Sharing out the kinetic energy in H₇⁶⁺ as a hexagonal pyramid

Nuclei 1–6 (charge 1) are at height z = 0, 0.8 from the z axis, at azimuths 0°, 60°, …, 300°; nucleus 7 (charge 1) is at (0,0,0.8). They are held fixed. An electron in ℝ³, at distances r₁, …, r₇ from them, has H = −½Δ − 1/r₁ − … − 1/r₇ in atomic units. How well do fragments of fewer than 7 nuclei bound its ground energy E from below?

Bounds are rounded outwards (lower ones down, upper ones up). Gaps, and the percentages of them closed, come from the printed bounds.

The point group C₆v makes the sites within {1–6} equivalent. The distances are
site | to 1 | to 2 | to 3 | to 4 | to 5 | to 6 | to 7
1 | 0 | 0.8 | 1.39 | 1.6 | 1.39 | 0.8 | 1.13
7 | 1.13 | 1.13 | 1.13 | 1.13 | 1.13 | 1.13 | 0

If H is an average of Hamiltonians with charges on fewer sites, E is at least the average of their ground energies, since H's ground state is a trial state for each of these fragments. If each fragment's weight is shared among its images under C₆v, it's enough to match the total charges 6 on {1–6} and 1 on {7}. Single atoms do best with charge 7 each and the weights 6/7 and 1/7, which gives E ≥ −24.5. For more sites, a search with linear programs picks weights, and charges in steps of 0.5. Beyond pairs it skips some sets of sites, favouring the most spread out. Pairs are certified in spheroidal coordinates, larger fragments by Birman–Schwinger.

With nearest-neighbour pairs:
−½Δ − 3.5/r₁ − 3.5/r₂ (sites 0.8 apart) ≥ −11.54, weight 5/7
−½Δ − 3.5/r₁ − 3.5/r₇ (sites 1.13 apart) ≥ −9.80, weight 2/7
The charges add up: (5/7)(7) + (2/7)(3.5) = 6 on {1–6}; (2/7)(3.5) = 1 on {7}. So E ≥ −(5/7)(11.54) − (2/7)(9.80) ≥ −11.05.

With all pairs:
−½Δ − 3.5/r₁ − 3.5/r₄ (sites 1.6 apart) ≥ −8.51, weight 5/7
−½Δ − 3.5/r₁ − 3.5/r₇ (sites 1.13 apart) ≥ −9.80, weight 2/7
The charges add up: (5/7)(7) + (2/7)(3.5) = 6 on {1–6}; (2/7)(3.5) = 1 on {7}. So E ≥ −(5/7)(8.51) − (2/7)(9.80) ≥ −8.88.

With triples:
−½Δ − 2/r₁ − 2/r₃ − 2/r₅ (sites 1.39, 1.39, 1.39 apart) ≥ −5.59, weight 1/6
−½Δ − 2.5/r₁ − 2.5/r₃ − 2.5/r₅ ≥ −7.54, weight 1/3
−½Δ − 2.5/r₁ − 2.5/r₄ − 2/r₇ (sites 1.6, 1.13, 1.13 apart) ≥ −7.24, weight 1/2
The charges add up: (1/6)(6) + (1/3)(7.5) + (1/2)(5) = 6 on {1–6}; (1/2)(2) = 1 on {7}. So E ≥ −(1/6)(5.59) − (1/3)(7.54) − (1/2)(7.24) ≥ −7.07.

With quadruples:
−½Δ − 1.5/r₁ − 1/r₂ − 1.5/r₃ − 2/r₅ (sites 0.8, 1.39, 1.39, 0.8, 1.6, 1.39 apart) ≥ −5.53, weight 1/3
−½Δ − 2/r₁ − 2/r₃ − 2/r₅ − 1.5/r₇ (sites 1.39, 1.39, 1.13, 1.39, 1.13, 1.13 apart) ≥ −7.29, weight 2/3
The charges add up: (1/3)(6) + (2/3)(6) = 6 on {1–6}; (2/3)(1.5) = 1 on {7}. So E ≥ −(1/3)(5.53) − (2/3)(7.29) ≥ −6.71.

All 7 nuclei together, with 17 Sturmian shells each, give −6.4651 ≤ E ≤ −6.4638 in 2.1 s. Gaps are measured from −6.4638.
fragments | site sets tried | lower | gap/(−E) | previous gap closed | added time
atoms | 2 | −24.5 | 279% | – | –
nearest-neighbour pairs | 2 | −11.05 | 71% | 75% | 70 ms
all pairs | 4 | −8.88 | 37% | 47% | 0.1 s
triples | 5 | −7.07 | 9.4% | 75% | 8.8 s
quadruples | 5 | −6.71 | 3.8% | 59% | 17 s

By weight, the chosen pairs are 1.47 apart, against 1.18 over all 21 pairs. Searching again without one pair and its equivalents takes −8.88 to −9.99 for {1,7} and −9.23 for {1,4}. The pair bound lets each fragment choose its own state, with these uncertified moments:
state | ⟨−½Δ⟩ | ⟨1/r⟩ at 1–6 | ⟨1/r⟩ at 7
{1,4}, charges 3.5, 3.5 | 5.53 | 2.01 | –
{1,7}, charges 3.5, 3.5 | 5.37 | 2.17 | 2.17
all 7 | 1.7 | 1.15 | 1.21
On average they pay 5.48 of kinetic energy for 14.4 of attraction, where the real state pays 1.7 for 8.2.

The nuclei repel by at least 19.00, so the −11.05 from nearest-neighbour pairs, unlike the atoms' bound, puts this geometry above −0.5, the energy of hydrogen and 6 distant bare nuclei.